The anatomy of a DQG certificate for the H₈²⁺ zigzag at 1.00 Å, (6e, 8o)

The 8 protons lie in order along a strip of equilateral triangles with the side 1.00 Å. H is the Coulomb Hamiltonian of 6 electrons in the 8 natural orbitals of a ¹Ag CASSCF/cc-pVDZ solution. This finite model is defined by its integrals in double precision, and its lower bounds say nothing about the continuum.

Orbitals (C2h labels; main atomic weights):
1 (ag): σ; H4/H5 1s 34%, H3/H6 1s 32%
2 (bu): σ; H2/H7 1s 36%, H3/H6 1s 34%
3 (ag): mixed; H1/H8 1s 44%, H4/H5 1s 39%
4 (bu): mixed; H4/H5 1s 51%, H1/H8 1s 29%
5 (ag): σ*; H2/H7 1s 60%, H1/H8 1s 23%
6 (bu): σ*; H1/H8 1s 41%, H3/H6 1s 34%
7 (bu): σ*; H2/H7 1s 46%, H3/H6 1s 25%
8 (ag): σ*; H3/H6 1s 51%, H4/H5 1s 22%

The determinant Φ with occupations |22200000⟩ lies at −3.1568 hartree. E is H's lowest singlet eigenvalue, in millihartree (mEh) from there, and −E will be called the correlation energy. Which spin and symmetry blocks of the D, Q and G conditions carry the lower bound, and which squares hold its slack?

Energy bounds are rounded outwards (lower ones down, upper ones up). The gaps and percentages that follow come from the printed numbers, except the channels' shares in Φ and Ψ, which are rounded to add up to 100%.

⟨H⟩ is linear in the one- and two-electron density matrices (the moments), so its minimum under conditions that every state obeys is a lower bound, here certified in interval arithmetic. The minimizing moments are called the optimum. With annihilators a, occupations n = a†a and their total N, ⟨B†B⟩ ≥ 0 for any linear combination B of monomials aa (D), a†a† (Q) or a†a (G). For aaa (T1) or a†aa (T2), the three-electron terms cancel in ⟨B†B + BB†⟩ ≥ 0. T2′ is ⟨B†B + CC†⟩ ≥ 0, where C is of type a†aa and B adds single annihilators to it. The moments are spin-invariant, and obey the sum rules ⟨X(N − 6)⟩ = ⟨XS_z⟩ = 0 for X = 1 or a†a. So the 6 electrons form 6 singlet and 9 triplet pairs, and the 10 holes 15 and 30. The singlet operators are P(p,q) = (a_p↑a_q↓ + a_q↑a_p↓)/√2, P(p,p) = a_p↑a_p↓ and C(p,q) = (a†_p↑a_q↑ + a†_p↓a_q↓)/√2, and the triplets are represented by R(p,q) = a_p↑a_q↑ and M(p,q) = a†_p↑a_q↓. Each condition thus splits into a singlet and a triplet channel, which are matrices with a row for each operator.

Full CI (600 ¹Ag functions) gives a state Ψ with the leading weights |22200000⟩ 0.915, |22020000⟩ 0.027, |12110100⟩ 0.0073, |21111000⟩ 0.0059, |22000200⟩ 0.0048, |11211000⟩ 0.0044 and occupations 1.967, 1.959, 1.900, 0.087, 0.031, 0.028, 0.018, 0.010. Ψ proves E ≤ −104.319 and is numerically exact, so a lower bound's gap to that is its own slack. DQG gives E ≥ −124.8 in 0.6 s, a gap of 20.481 mEh, or 20% of the correlation energy.

The multipliers found write H − L = Σ w B†B, with L the bound and w ≥ 0 in mEh, up to the sum rules and the spin average. So in Φ the squares add up to −L = 124.8 mEh. These are the largest, with the leading terms of each normalized B (all such details are uncertified).
block | terms of B that annihilate Φ | its other terms | w | ⟨B†B⟩ in Φ | product
G singlet Bu | 0.47 C(2,5) − 0.46 C(1,4) + 0.42 C(3,7) + … | −0.10 C(4,1) + 0.09 C(5,2) + 0.08 C(6,3) + 0.06 C(7,3) − 0.06 C(6,1) + … | 766 | 0.035 | 26.8
D singlet Ag | 0.59 P(8,8) + 0.49 P(7,7) + 0.40 P(5,5) + … | 0.11 P(3,3) + 0.09 P(1,1) + 0.09 P(2,2) + 0.02 P(1,3) | 502 | 0.028 | 14.1
Q singlet Ag | 0.61 P†(1,1) + 0.52 P†(2,2) + 0.49 P†(3,3) + … | 0.15 P†(4,4) + 0.09 P†(6,6) + 0.06 P†(7,7) + 0.05 P†(8,8) + 0.05 P†(5,5) + … | 257 | 0.039 | 10.0
G singlet Ag | 0.52 C(3,8) − 0.44 C(1,3) − 0.32 C(2,6) + … | −0.14 C(2,2) + 0.12 C(1,1) + 0.05 C(8,3) − 0.05 C(6,2) + 0.04 C(4,2) + … | 845 | 0.0099 | 8.37
That is 47% of the sum.

In Ψ they add up to the gap, and the bound would be exact if every B annihilated Ψ. These are the largest there.
block | terms of B that annihilate Φ | its other terms | w | ⟨B†B⟩ in Ψ | product
G singlet Bu | 0.47 C(1,2) − 0.39 C(6,8) + 0.31 C(5,7) + … | −0.05 C(4,3) + 0.03 C(6,3) + 0.02 C(8,2) − 0.02 C(7,3) | 1419 | 0.0016 | 2.27
G singlet Ag | 0.52 C(3,8) − 0.44 C(1,3) − 0.32 C(2,6) + … | −0.14 C(2,2) + 0.12 C(1,1) + 0.05 C(8,3) − 0.05 C(6,2) + 0.04 C(4,2) + … | 845 | 0.0020 | 1.69
G triplet Bu | 0.51 M(1,2) + 0.39 M(2,1) + 0.35 M(5,7) + … | −0.02 M(6,1) + 0.01 M(4,3) + 0.01 M(7,3) + … | 491 | 0.0029 | 1.42
G singlet Bu | 0.62 C(2,8) + 0.48 C(1,7) − 0.36 C(1,6) + … | −0.04 C(6,1) + 0.04 C(8,2) + 0.04 C(4,1) + 0.04 C(7,1) − 0.02 C(7,3) + … | 469 | 0.0021 | 0.985
That is 31% of the sum.

Each channel's share of those two sums, over all its squares before rounding, and the bound without it:
channel | rows | in Φ | in Ψ | E ≥ without it | factor on the gap
D singlet | 36 | 23% | 18% | −143.2 | ×1.90
D triplet | 28 | 1% | 9% | −129.7 | ×1.24
Q singlet | 36 | 14% | 6% | −127.5 | ×1.13
Q triplet | 28 | < 1% | < 1% | −124.8 | ×1.00
G singlet | 64 | 47% | 46% | −352 | ×12.1
G triplet | 64 | 15% | 21% | −135.6 | ×1.53

Without the G singlet, the optimum violates G, for example on orbitals 1, 2 [σ], 3, 4 [mixed] and 5 [σ*]. Take B₁ = a†₅↑a₄↑, B₂ = a†₂↓a₃↓ and B₃ = a†₁↑a₂↑.
rounded mean of | Ψ | optimum
B₁†B₁ = n₄↑(1−n₅↑) = n₄↑ − n₄↑n₅↑ | 0.043 | 0.234
B₂†B₂ = (1−n₂↓)n₃↓ = n₃↓ − n₂↓n₃↓ | 0.019 | 0.140
B₃†B₃ = (1−n₁↑)n₂↑ = n₂↑ − n₁↑n₂↑ | 0.016 | 0.010
B₁†B₂ = a†₄↑a₅↑a†₂↓a₃↓ = a†₂↓a†₄↑a₅↑a₃↓ | 0.010 | 0.118
B₁†B₃ = a†₄↑a₅↑a†₁↑a₂↑ = a†₁↑a†₄↑a₅↑a₂↑ | 0.004 | 0.070
B₂†B₃ = a†₃↓a₂↓a†₁↑a₂↑ = a†₁↑a†₃↓a₂↓a₂↑ | 0.003 | −0.044
For B = B₁ − B₂ − 2B₃, the last column gives ⟨B†B⟩ = 0.234 + 0.140 + 4×0.010 − 2×0.118 − 4×0.070 − 4×0.044 = −0.278, against 0.102 in Ψ.

Without the D singlet, the optimum violates D, for example on orbitals 3, 4 [mixed] and 6 [σ*]. Take B₁ = a₃↓a₃↑, B₂ = a₄↓a₄↑ and B₃ = a₆↓a₆↑.
rounded mean of | Ψ | optimum
B₁†B₁ = n₃↑n₃↓ | 0.937 | 0.880
B₂†B₂ = n₄↑n₄↓ | 0.031 | 0.057
B₃†B₃ = n₆↑n₆↓ | 0.007 | 0.007
B₁†B₂ = a†₃↑a†₃↓a₄↓a₄↑ | −0.159 | −0.210
B₁†B₃ = a†₃↑a†₃↓a₆↓a₆↑ | −0.069 | −0.095
B₂†B₃ = a†₄↑a†₄↓a₆↓a₆↑ | 0.014 | −0.011
For B = B₁ + 2B₂ + 2B₃, the last column gives ⟨B†B⟩ = 0.880 + 4×0.057 + 4×0.007 − 4×0.210 − 4×0.095 − 8×0.011 = −0.172, against 0.289 in Ψ.

Without the G triplet, the optimum violates G, for example on orbitals 1, 2 [σ]. Take B₁ = a†₂↑a₁↓ and B₂ = a†₁↑a₂↓.
rounded mean of | Ψ | optimum
B₁†B₁ = n₁↓(1−n₂↑) = n₁↓ − n₁↓n₂↑ | 0.016 | 0.004
B₂†B₂ = (1−n₁↑)n₂↓ = n₂↓ − n₁↑n₂↓ | 0.012 | 0.001
B₁†B₂ = a†₁↓a₂↑a†₁↑a₂↓ = −a†₁↑a†₁↓a₂↓a₂↑ | −0.005 | −0.010
In the last column the cross term's size exceeds the Cauchy–Schwarz limit √(0.004×0.001) = 0.002. For B = B₁ + B₂, ⟨B†B⟩ = 0.004 + 0.001 − 2×0.010 = −0.015, against 0.018 in Ψ.

Without the D triplet, the optimum violates D, for example on orbitals 3 [mixed] and 6, 7 [σ*]. Take B₁ = a₆↑a₃↑ and B₂ = a₇↑a₃↑.
rounded mean of | Ψ | optimum
B₁†B₁ = n₃↑n₆↑ | 0.0051 | 0.0016
B₂†B₂ = n₃↑n₇↑ | 0.0046 | 0.0001
B₁†B₂ = n₃↑a†₆↑a₇↑ | −0.0010 | −0.0036
In the last column the cross term's size exceeds the Cauchy–Schwarz limit √(0.0016×0.0001) = 0.0004. For B = B₁ + B₂, ⟨B†B⟩ = 0.0016 + 0.0001 − 2×0.0036 = −0.0055, against 0.0077 in Ψ.

Without the Q singlet, the optimum violates Q, for example on orbitals 2 [σ] and 3, 4 [mixed]. Take B₁ = a†₄↑a†₄↓, B₂ = a†₃↑a†₃↓ and B₃ = a†₂↑a†₂↓.
rounded mean of | Ψ | optimum
B₁†B₁ = (1−n₄↑)(1−n₄↓) = 1 − n₄↑ − n₄↓ + n₄↑n₄↓ | 0.9441 | 0.9151
B₂†B₂ = (1−n₃↑)(1−n₃↓) = 1 − n₃↑ − n₃↓ + n₃↑n₃↓ | 0.0364 | 0.0530
B₃†B₃ = (1−n₂↑)(1−n₂↓) = 1 − n₂↑ − n₂↓ + n₂↑n₂↓ | 0.0088 | 0.0138
B₁†B₂ = a₄↓a₄↑a†₃↑a†₃↓ = a†₃↑a†₃↓a₄↓a₄↑ | −0.1589 | −0.1857
B₁†B₃ = a₄↓a₄↑a†₂↑a†₂↓ = a†₂↑a†₂↓a₄↓a₄↑ | −0.0370 | −0.0516
B₂†B₃ = a₃↓a₃↑a†₂↑a†₂↓ = a†₂↑a†₂↓a₃↓a₃↑ | 0.0109 | −0.0094
For B = B₁ + 3B₂ + 3B₃, the last column gives ⟨B†B⟩ = 0.9151 + 9×0.0530 + 9×0.0138 − 6×0.1857 − 6×0.0516 − 18×0.0094 = −0.0767, against 0.3717 in Ψ.

Dropping a single symmetry block of G gives these lower bounds, and factors on the gap.
symmetry | rows | singlet | triplet
Ag | 32 | −164.6 (×2.94) | −127.8 (×1.15)
Bu | 32 | −303.5 (×9.73) | −132.8 (×1.39)

Adding three-index channels to DQG, one at a time:
added | rows | E ≥ | gap closed | seconds
T1 doublet | 168 | −116.08 | 43% | 0.8
T1 quartet | 56 | −123.63 | 5.7% | 0.5
T2′ doublet | 520 | −104.797 | 98% | 6.1
T2′ quartet | 224 | −112.88 | 58% | 1.1
all four | 968 | −104.797 | 98% | 7.8